Lattice gas on the trillium lattice, with V₁, V₂ and W

The infinite trillium lattice has sites (2,1,−1), (0,0,0), (−1,2,1), (1,−1,2), repeated with periods (4,0,0), (0,4,0) and (0,0,4), with metric R² = x² + y² + z². Each site has an occupation n = 0 or 1, and H = Σ V nᵢnⱼ + Σ W nᵢnⱼnₖ, counting each pair once, with couplings labelled by symmetry class. W acts on every image of the triangle (2,1,−1), (0,0,0), (−1,2,1) (6 per site).

class | R² | example | pairs per site
1 | 6 | (2,1,−1) to (0,0,0) | 3
2 | 14 | (0,0,0) to (3,2,1) | 6

Bound the least energy per site E₀ at each density θ from 0 to 1, for (V₁, V₂, W) = (12, 2, −1), (5, 1, −1), (2, 1, 1), (6, 2, −1) and (5, 3, 1).

With spatial averages θ = ⟨n⟩, P = ⟨nᵢnⱼ⟩ and T = ⟨nᵢnⱼnₖ⟩, the energy per site is E = 3V₁P₁ + 6V₂P₂ + 6WT. An inequality that holds in every state of a small cluster can be averaged over all the cluster's symmetry images. That makes it a linear constraint on these moments in any configuration, periodic or not. Below, a, b, c, … are the values on a cluster's sites, in order, and brackets give the classes of their pairs. Coexisting domains of two structures attain the chord between their points (θ, E). Kanamori's method proves a chord to be E₀ by writing E minus the chord as a sum of nonnegative terms.

For (12, 2, −1), E = 36P₁ + 12P₂ − 6T. A search of periodic cells suggests these structures, with moments (θ, P₁, P₂, T):
I: the empty lattice; (0, 0, 0, 0); E = 0
II: particles only where x ≡ 0 mod 4 (4-site cell, space group R32); (1/4, 0, 0, 0); E = 0
III: particles only where z ≡ 0 mod 3 (12-site cell, space group P4₁2₁2); (1/3, 0, 1/9, 0); E = 4/3
IV: particles only where z ≡ 0 mod 2 (4-site cell, space group C222₁); (1/2, 1/6, 1/6, 0); E = 8
V: vacancies only where z ≡ 0 mod 3 (12-site cell, space group P4₁2₁2); (2/3, 1/3, 4/9, 1/9); E = 50/3
VI: vacancies only where x ≡ 3 mod 4 (4-site cell, space group R32); (3/4, 1/2, 1/2, 1/4); E = 45/2
VII: the full lattice; (1, 1, 1, 1); E = 42

On the triangle a (2,1,−1), b (0,0,0), c (−1,2,1) [ac in class 2; abc in T], L₁ = ⟨ac(1−b)⟩ = P₂ − T ≥ 0.
Chord I–II is exact, as E = 6L₁ + 36P₁ + 6P₂ ≥ 0.
On the tetrahedron a (2,1,−1), b (0,0,0), c (−1,2,1), d (1,−1,2) [ab, bc, bd in class 1; ac, ad, cd in 2; abc, abd, bcd in T], L₂ = ⟨acd(1−b) + (1−a)(1−b)(1−c)(1−d)⟩ = 1 − 4θ + 3P₁ + 3P₂ − 3T ≥ 0.
Chord II–III is exact, as E − (16θ − 4) = 4L₂ + 24P₁ + 6T ≥ 0.
On (−2,1,−1), (0,0,0), (−1,2,1) [all pairs in class 1], the integer N = a+b+c has ⟨N⟩ = 3θ and ⟨N²⟩ = 3θ + 6P₁, so (N−1)(N−2) ≥ 0 gives L₃ = 1 − 3θ + 3P₁ ≥ 0.
Chord III–IV is exact, as E − (40θ − 12) = 4L₂ + 8L₃ + 6T ≥ 0.
On (2,1,−1), (0,0,0), (−1,2,1) [ab, bc in 1; ac in 2; abc in T], L₄ = ⟨(1−a)(1−b)(1−c)⟩ = 1 − 3θ + 2P₁ + P₂ − T ≥ 0.
On the tetrahedron a (0,0,0), b (3,2,1), c (1,3,2), d (2,1,3) [bc, bd, cd in 1; ab, ac, ad in 2], N = a+b+c+d has ⟨N⟩ = 4θ and ⟨N²⟩ = 4θ + 6P₁ + 6P₂, so (N−2)(N−3) ≥ 0 gives L₅ = 3 − 8θ + 3P₁ + 3P₂ ≥ 0.
Chord IV–V is exact, as E − (52θ − 18) = 6L₃ + 6L₄ + 2L₅ ≥ 0.
On (2,1,−1), (0,0,0) [in class 1], L₆ = ⟨(1−a)(1−b)⟩ = 1 − 2θ + P₁ ≥ 0.
Chord V–VI is exact, as E − (70θ − 30) = 6L₄ + 2L₅ + 18L₆ ≥ 0.
On (0,0,0), (3,2,1) [in class 2], L₇ = ⟨(1−a)(1−b)⟩ = 1 − 2θ + P₂ ≥ 0.
Chord VI–VII is exact, as E − (78θ − 36) = 6L₄ + 24L₆ + 6L₇ ≥ 0.

So at chemical potential μ the ground state has θ = 1/4 for 0 < μ < 16, θ = 1/3 for 16 < μ < 40, θ = 1/2 for 40 < μ < 52, θ = 2/3 for 52 < μ < 70 and θ = 3/4 for 70 < μ < 78. A linear program at fixed θ also bounds E₀, starting from the range that the one-site moment leaves each term alone (Fréchet's inequalities). The table gives its bound at the θ of II, III, IV, V and VI as larger clusters are admitted, and the worst gap there, relative to the 34/9 by which III beats a random arrangement with the same θ, which has E = 46/9.

θ | 1/4 | 1/3 | 1/2 | 2/3 | 3/4 | gap
each term alone (Fréchet) | −3/2 | −2 | −3 | 12 | 39/2 | 291%
plus L on ≤ 3 sites | 0 | 0 | 8 | 16 | 45/2 | 35%
plus L on ≤ 4 sites | 0 | 4/3 | 8 | 50/3 | 45/2 | 0

For (5, 1, −1), E = 15P₁ + 6P₂ − 6T. The candidates are:
I: θ = 0, E = 0
II: θ = 1/4, E = 0
III: θ = 1/3, E = 2/3
IV: θ = 1/2, E = 7/2
V: θ = 2/3, E = 7
VII: θ = 1, E = 15

Chord I–II is exact, as E = 6L₁ + 15P₁ ≥ 0.
Chord II–III is exact, as E − (8θ − 2) = 2L₂ + 9P₁ ≥ 0.
Chord III–IV is exact, as E − (17θ − 5) = 2L₂ + 3L₃ ≥ 0.
Chord IV–V is exact, as E − (21θ − 7) = L₃ + 6L₄ ≥ 0.
Chord V–VII is exact, as E − (24θ − 9) = 6L₄ + 3L₆ ≥ 0.
So θ = 1/4 for 0 < μ < 8, θ = 1/3 for 8 < μ < 17, θ = 1/2 for 17 < μ < 21 and θ = 2/3 for 21 < μ < 24. At θ = 1/3 the linear program's bound, with Fréchet's inequalities always kept, drops from 2/3 to 0 without L₂. No other single L matters there.

For (2, 1, 1), E = 6P₁ + 6P₂ + 6T. The candidates are:
I: θ = 0, E = 0
II: θ = 1/4, E = 0
IV: θ = 1/2, E = 2
V: θ = 2/3, E = 16/3
VI: θ = 3/4, E = 15/2
VII: θ = 1, E = 18

Chord I–II is exact, as E = 6P₁ + 6P₂ + 6T ≥ 0.
Chord II–IV is exact, as E − (8θ − 2) = 2L₂ + 12T ≥ 0.
On the tetrahedron a (2,1,−1), b (0,0,0), c (−1,2,1), d (1,−1,2) [ab, bc, bd in class 1; abc, abd, bcd in T], L₈ = ⟨abcd + b(1−a)(1−c)(1−d)⟩ = θ − 3P₁ + 3T ≥ 0.
Chord IV–V is exact, as E − (20θ − 8) = 2L₃ + 2L₅ + 2L₈ ≥ 0.
Chord V–VI is exact, as E − (26θ − 12) = 2L₅ + 6L₆ + 2L₈ ≥ 0.
On (2,1,−1), (0,0,0), (−1,2,1) [ab, bc in class 1; abc in T], L₉ = ⟨b(1−a)(1−c)⟩ = θ − 2P₁ + T ≥ 0.
Chord VI–VII is exact, as E − (42θ − 24) = 18L₆ + 6L₇ + 6L₉ ≥ 0.
So θ = 1/4 for 0 < μ < 8, θ = 1/2 for 8 < μ < 20, θ = 2/3 for 20 < μ < 26 and θ = 3/4 for 26 < μ < 42.

For (6, 2, −1), E = 18P₁ + 12P₂ − 6T. The candidates are:
I: θ = 0, E = 0
II: θ = 1/4, E = 0
III: θ = 1/3, E = 4/3
IV: θ = 1/2, E = 5
VI: θ = 3/4, E = 27/2
VII: θ = 1, E = 24

Chord I–II is exact, as E = 6L₁ + 18P₁ + 6P₂ ≥ 0.
Chord II–III is exact, as E − (16θ − 4) = 4L₂ + 6P₁ + 6T ≥ 0.
Chord III–IV is exact, as E − (22θ − 6) = 4L₂ + 2L₃ + 6T ≥ 0.
Chord IV–VI is exact, as E − (34θ − 12) = 6L₄ + 2L₅ ≥ 0.
Chord VI–VII is exact, as E − (42θ − 18) = 6L₄ + 6L₆ + 6L₇ ≥ 0.
So θ = 1/4 for 0 < μ < 16, θ = 1/3 for 16 < μ < 22, θ = 1/2 for 22 < μ < 34 and θ = 3/4 for 34 < μ < 42.

For (5, 3, 1), E = 15P₁ + 18P₂ + 6T. The candidates are:
I: θ = 0, E = 0
II: θ = 1/4, E = 0
VIII: particles only at (2,1,−9), (2,1,−5), (2,1,−1), (0,0,0), (0,4,0), (−5,−2,1), (−1,−2,1), (3,10,1), (0,0,4), with periods (4,0,4), (0,4,4), (8,8,−8) (24-site cell, space group P3₁21); (3/8, 1/8, 1/24, 0); E = 21/8
IV: θ = 1/2, E = 11/2
V: θ = 2/3, E = 41/3
VI: θ = 3/4, E = 18
VII: θ = 1, E = 39

Chord I–II is exact, as E = 15P₁ + 18P₂ + 6T ≥ 0.
On (4,0,0), (−1,−2,1), (1,3,2) [ac in a further class 4, with R² = 22; ab, bc in a further class 5, with R² = 30], (a−b+c)(a−b+c−1) ≥ 0 gives θ + P₄ − 2P₅ ≥ 0. On the tetrahedron a (2,1,−1), b (0,0,0), c (3,−2,1), d (1,3,2) [ab in 1; ac, ad, bc, bd in 2; cd in 5], N = a+b+c+d has ⟨N⟩ = 4θ and ⟨N²⟩ = 4θ + 2P₁ + 8P₂ + 2P₅, so (N−1)(N−2) ≥ 0 gives 1 − 4θ + P₁ + 4P₂ + P₅ ≥ 0. On a (1,−1,−2), b (1,3,−2), c (0,0,0), d (4,0,0), e (3,2,1) [ac, de in 1; ad, bc, be, ce in 2; ab, cd in a further class 3, with R² = 16; ae, bd in 4], N = b+c+e−a−d has ⟨N⟩ = θ and ⟨N²⟩ = 5θ − 4P₁ + 8P₂ − 4P₃ − 4P₄, so N(N−1) ≥ 0 gives θ − P₁ + 2P₂ − P₃ − P₄ ≥ 0. On a (2,−3,−1), b (0,0,0), c (4,0,0), d (3,2,1), e (1,−1,2) [be, cd in 1; ab, ac, ae, bd, ce, de in 2; bc in 3; ad in 5], N = a+b+c+d+e has ⟨N⟩ = 5θ and ⟨N²⟩ = 5θ + 4P₁ + 12P₂ + 2P₃ + 2P₅, so (N−1)(N−2) ≥ 0 gives 1 − 5θ + 2P₁ + 6P₂ + P₃ + P₅ ≥ 0. Adding these four cancels P₃, P₄ and P₅ and leaves L₁₀ = 2 − 7θ + 2P₁ + 12P₂ ≥ 0.
Chord II–VIII is not proved: E − (21θ − 69/13) = (63/13)L₂ + (3/13)L₁₀ + (9/13)P₂ + (267/13)T ≥ 0 falls 3/52 short, at moments (4/13, 1/13, 0, 0) for which no structure was found.
Chord VIII–IV is exact, as E − (23θ − 6) = 6L₂ + L₈ + 21T ≥ 0.
Chord IV–V is exact, as E − (49θ − 19) = L₃ + 6L₅ + 2L₈ ≥ 0.
Chord V–VI is exact, as E − (52θ − 21) = 6L₅ + 3L₆ + 2L₈ ≥ 0.
Chord VI–VII is exact, as E − (84θ − 45) = 27L₆ + 18L₇ + 6L₉ ≥ 0.
So θ = 1/2 for 23 < μ < 49, θ = 2/3 for 49 < μ < 52 and θ = 3/4 for 52 < μ < 84. This leaves out the structures next to an unproved chord. At θ = 1/2 the linear program's bound drops from 11/2 to 21/4 without L₈. No other single L matters there.

The searches whose results were kept took 2 s.